Two-electron density-matrix bounds for borirene (C₂H₃B), (8e, 9o)

The model geometry is planar C2v, with these bond lengths in Å: C1–C2 1.35; each B–C 1.48; C1–H1, C2–H2 1.09; B–H3 1.19. Angle: H1–C1–B 158°. H is the Coulomb Hamiltonian of 8 electrons in the 9 natural orbitals of a ¹A₁ CASSCF/cc-pVDZ solution, with 6 inner orbitals (4 a₁, 2 b₂) kept full. This finite model is defined by its integrals in double precision, and its lower bounds say nothing about the continuum.

Orbitals (C2v labels; main atomic weights):
1 (a₁): σ(C–C, B–C); C 2p 43%, C 2s 31%
2 (a₁): σ(C1–C2); C 2p 87%
3 (b₂): mixed; B 2p 44%, C 2p 38%
4 (b₁): π(C–C, B–C); C 2p 80%, B 2p 19%
5 (a₂): π*(C1–C2); C 2p 99%
6 (b₂): σ*(C–C, B–C); C 2p 53%, B 2p 44%
7 (a₁): σ*(B–C); B 2s 42%, C 2s 22%
8 (b₂): σ*(C1–C2); C 2s 55%, C 2p 33%
9 (b₁): π*(B–C); B 2p 72%, C 2p 18%, non-valence 10%

The determinant Φ with occupations |222200000⟩ lies at −102.1084 hartree. E is H's lowest singlet eigenvalue, in millihartree (mEh) from there, and −E will be called the correlation energy. How closely does each positivity condition bound E, and what does it forbid?

Energy bounds are rounded outwards (lower ones down, upper ones up). The gaps and percentages that follow come from the printed numbers, and are rounded down where marked ≥.

⟨H⟩ is linear in the one- and two-electron density matrices (the moments), so its minimum under conditions that every state obeys is a lower bound, here certified in interval arithmetic. The minimizing moments are called the optimum. With annihilators a, occupations n = a†a and their total N, ⟨B†B⟩ ≥ 0 for any linear combination B of monomials aa (D), a†a† (Q) or a†a (G). For aaa (T1) or a†aa (T2), the three-electron terms cancel in ⟨B†B + BB†⟩ ≥ 0. The moments are spin-invariant, and obey the sum rules ⟨X(N − 8)⟩ = ⟨XS_z⟩ = 0 for X = 1 or a†a. So the 8 electrons form 10 singlet and 18 triplet pairs, and the 10 holes 15 and 30. The 492 distinct moments fill blocks of these sizes.
operators | A₁ | A₂ | B₁ | B₂
D, Q, spin 0 | 16 | 9 | 9 | 11
D, Q, spin 1 | 7 | 9 | 9 | 11
G, spin 0 | 23 | 18 | 18 | 22
G, spin 1 | 23 | 18 | 18 | 22
T1, spin 1/2 | 62 | 58 | 58 | 62
T1, spin 3/2 | 19 | 25 | 21 | 19
T2, spin 1/2 | 189 | 175 | 176 | 189
T2, spin 3/2 | 81 | 83 | 79 | 81

H couples Φ by V = 124 mEh to a function with occupations |222020000⟩ that lies Δ = 825 above it, so those two alone reach about Δ/2 − √(V² + Δ²/4) = −18. Full CI (1,374 ¹A₁ functions) gives a state Ψ with the leading weights |222200000⟩ 0.939, |222020000⟩ 0.013, |212111000⟩ 0.0058, |221101001⟩ 0.0039, |211201100⟩ 0.0039, |122110010⟩ 0.0037 and occupations 1.986, 1.974, 1.972, 1.942, 0.045, 0.029, 0.019, 0.018, 0.016. Ψ proves E ≤ −107.345 and is numerically exact, so a lower bound's gap to that is its own slack. Among cheaper upper bounds, CISD (67 functions) gives −101.0, CISDT (277 functions) gives −102.8 and CISDTQ (720 functions) gives −107.189.

In the ladder, Pauli caps each spin orbital at one electron. An eigenvalue is the least value of a condition's mean square over B with coefficients of norm 1, and the last column has those below −10⁻⁵ of the next two conditions, at each optimum.
conditions | E ≥ | gap | gap over −E | seconds | eigenvalues
D | −3171 | 3063.655 | 2854% | 0.1 | Q −2.3, G −8.0
D+Pauli | −2631 | 2523.655 | 2351% | 0.1 | Q −1.0, G −3.6
DQ | −698 | 590.655 | 550% | 0.1 | G −1.7, T1 −0.36
DG | −126.93 | 19.585 | 18% | 0.2 | Q −0.038, T1 −0.035
DQG | −122.12 | 14.775 | 14% | 0.3 | T1 −0.0098, T2 −0.014
DQG+T1 | −113.33 | 5.985 | 5.6% | 0.7 | T2 −0.0025
DQG+T2 | −107.915 | 0.570 | 0.53% | 4.4 | –
DQG+T1+T2 | −107.915 | 0.570 | 0.53% | 5.1 | –

D alone lets orbital 1 [σ(C–C, B–C)] hold 3.34 electrons, and Pauli closes 18% of the D gap.

The D+Pauli optimum violates Q, for example on orbitals 1 [σ(C–C, B–C)] and 2 [σ(C1–C2)]. Take B₁ = a†₁↑a†₂↓ and B₂ = a†₂↑a†₂↓.
rounded mean of | Ψ | D+Pauli
B₁†B₁ = (1−n₁↑)(1−n₂↓) = 1 − n₁↑ − n₂↓ + n₁↑n₂↓ | 0.001 | 0.081
B₂†B₂ = (1−n₂↑)(1−n₂↓) = 1 − n₂↑ − n₂↓ + n₂↑n₂↓ | 0.004 | 0.072
B₁†B₂ = −(1 − n₂↓)a†₂↑a₁↑ | −0.001 | 0.788
In the last column the cross term's size exceeds the Cauchy–Schwarz limit √(0.081×0.072) = 0.076. For B = B₁ − B₂, ⟨B†B⟩ = 0.081 + 0.072 − 2×0.788 = −1.423, against 0.007 in Ψ. In all, Q closes 77% of the D+Pauli gap. Imposing this 2×2 block alone gives E ≥ −2580, or 2.6% of the gain from Q. All of Q on these 2 orbitals gives E ≥ −2511, or 6.2% of that gain.

The DQ optimum violates G, for example on orbitals 1 [σ(C–C, B–C)] and 4 [π(C–C, B–C)]. For B = a†₁↑a₄↑, B†B = (1−n₁↑)n₄↑ = n₄↑ − n₁↑n₄↑ has the mean 0.007 in Ψ, but −0.171 in that optimum. In all, G closes 97% of the DQ gap. Imposing this inequality alone gives E ≥ −694, or 0.7% of the gain from G. All of G on these 2 orbitals gives E ≥ −692, or 1.0% of that gain.

The DG optimum violates Q, for example on orbitals 3 [mixed], 4 [π(C–C, B–C)] and 5 [π*(C1–C2)]. Take B₁ = a†₅↑a†₅↓, B₂ = a†₄↑a†₄↓ and B₃ = a†₃↑a†₃↓.
rounded mean of | Ψ | DG
B₁†B₁ = (1−n₅↑)(1−n₅↓) = 1 − n₅↑ − n₅↓ + n₅↑n₅↓ | 0.970 | 0.968
B₂†B₂ = (1−n₄↑)(1−n₄↓) = 1 − n₄↑ − n₄↓ + n₄↑n₄↓ | 0.017 | 0.018
B₃†B₃ = (1−n₃↑)(1−n₃↓) = 1 − n₃↑ − n₃↓ + n₃↑n₃↓ | 0.006 | 0.008
B₁†B₂ = a₅↓a₅↑a†₄↑a†₄↓ = a†₄↑a†₄↓a₅↓a₅↑ | −0.113 | −0.128
B₁†B₃ = a₅↓a₅↑a†₃↑a†₃↓ = a†₃↑a†₃↓a₅↓a₅↑ | −0.027 | −0.069
B₂†B₃ = a₄↓a₄↑a†₃↑a†₃↓ = a†₃↑a†₃↓a₄↓a₄↑ | 0.004 | −0.005
For B = B₁ + 4B₂ + 4B₃, the last column gives ⟨B†B⟩ = 0.968 + 16×0.018 + 16×0.008 − 8×0.128 − 8×0.069 − 32×0.005 = −0.352, against 0.346 in Ψ. In all, Q closes 25% of the DG gap. Imposing this 3×3 block alone gives E ≥ −126.64, or 6.0% of the gain from Q. All of Q on these 3 orbitals gives E ≥ −126.64, or 6.0% of that gain.

The DQG optimum violates T1, for example on orbitals 4 [π(C–C, B–C)], 5 [π*(C1–C2)] and 9 [π*(B–C)]. Take B₁ = a₉↓a₉↑a₅↑ and B₂ = a₅↑a₄↓a₄↑ (braces are anticommutators).
rounded mean of | Ψ | DQG
{B₁†, B₁} = n₅↑n₉↑n₉↓ + (1−n₅↑)(1−n₉↑)(1−n₉↓) = 1 − n₅↑ − n₉↑ − n₉↓ + n₅↑n₉↑ + n₅↑n₉↓ + n₉↑n₉↓ | 0.966 | 0.971
{B₂†, B₂} = n₄↑n₄↓n₅↑ + (1−n₄↑)(1−n₄↓)(1−n₅↑) | 0.005 | 0.001
{B₁†, B₂} = [n₅↑ + (1−n₅↑)]a†₉↑a†₉↓a₄↓a₄↑ = a†₉↑a†₉↓a₄↓a₄↑ | −0.055 | −0.071
In the last column the cross term's size exceeds the Cauchy–Schwarz limit √(0.971×0.001) = 0.031. For B = B₁ + 9B₂, ⟨B†B + BB†⟩ = 0.971 + 81×0.001 − 18×0.071 = −0.226, against 0.381 in Ψ. In all, T1 closes 59% of the DQG gap. Imposing this 2×2 block alone gives E ≥ −122.02, or 1.1% of the gain from T1. All of T1 on these 3 orbitals gives E ≥ −121.96, or 1.8% of that gain.

The DQG optimum violates T2, for example on orbitals 4 [π(C–C, B–C)], 8 [σ*(C1–C2)] and 9 [π*(B–C)]. For B = a†₈↑a₉↑a₄↑, {B†, B} = n₄↑(1−n₈↑)n₉↑ + (1−n₄↑)n₈↑(1−n₉↑) = n₈↑ − n₄↑n₈↑ + n₄↑n₉↑ − n₈↑n₉↑ has the mean 0.0024 in Ψ, but −0.0018 in that optimum. In all, T2 closes 96% of the DQG gap. Imposing this inequality alone gives E ≥ −122.07, or 0.4% of the gain from T2. All of T2 on these 3 orbitals gives E ≥ −121.93, or 1.3% of that gain.

T2 closes 90% of the DQG+T1 gap. Its eigenvalue −0.0025 at that optimum belongs to B = 0.22 a†₄↑a₅↑a₃↑ − 0.20 a†₅↑a₆↑a₄↑ + 0.20 n₆↑a₂↑ − 0.18 n₆↓a₇↑ − 0.18 a†₃↑a₆↑a₁↑ + …

The optima's moments, here and above, are uncertified. In this selection, n with no arrow counts both spins, and S is an orbital's spin.
rounded mean of | Ψ | DQG+T1+T2 | DQG+T1 | DQG | DQ
n₁ | 1.986 | 1.985 | 1.985 | 1.983 | 1.553
n₂ | 1.974 | 1.973 | 1.967 | 1.964 | 1.292
n₃ | 1.972 | 1.971 | 1.964 | 1.960 | 1.172
n₄ | 1.942 | 1.942 | 1.940 | 1.936 | 1.431
n₅ | 0.045 | 0.046 | 0.053 | 0.055 | 0.573
n₆ | 0.029 | 0.030 | 0.031 | 0.035 | 0.535
n₇ | 0.019 | 0.019 | 0.020 | 0.022 | 0.470
n₈ | 0.018 | 0.018 | 0.019 | 0.021 | 0.448
n₉ | 0.016 | 0.016 | 0.020 | 0.024 | 0.527
a†₅↑a†₅↓a₄↓a₄↑ | −0.113 | −0.113 | −0.116 | −0.125 | −0.215
a†₉↑a†₉↓a₄↓a₄↑ | −0.055 | −0.055 | −0.059 | −0.071 | −0.105
a†₆↑a†₆↓a₃↓a₃↑ | −0.051 | −0.052 | −0.056 | −0.060 | 0.040
S₄·S₅ | −0.009 | −0.009 | −0.008 | −0.007 | 0.003
S₄·S₉ | −0.005 | −0.005 | −0.005 | −0.003 | −0.002

So −107.915 ≤ E ≤ −107.345. CISD provably holds at least 101.0/122.12 ≥ 82.7% of the correlation energy by DQG, and 101.0/107.915 ≥ 93.5% by DQG+T1+T2.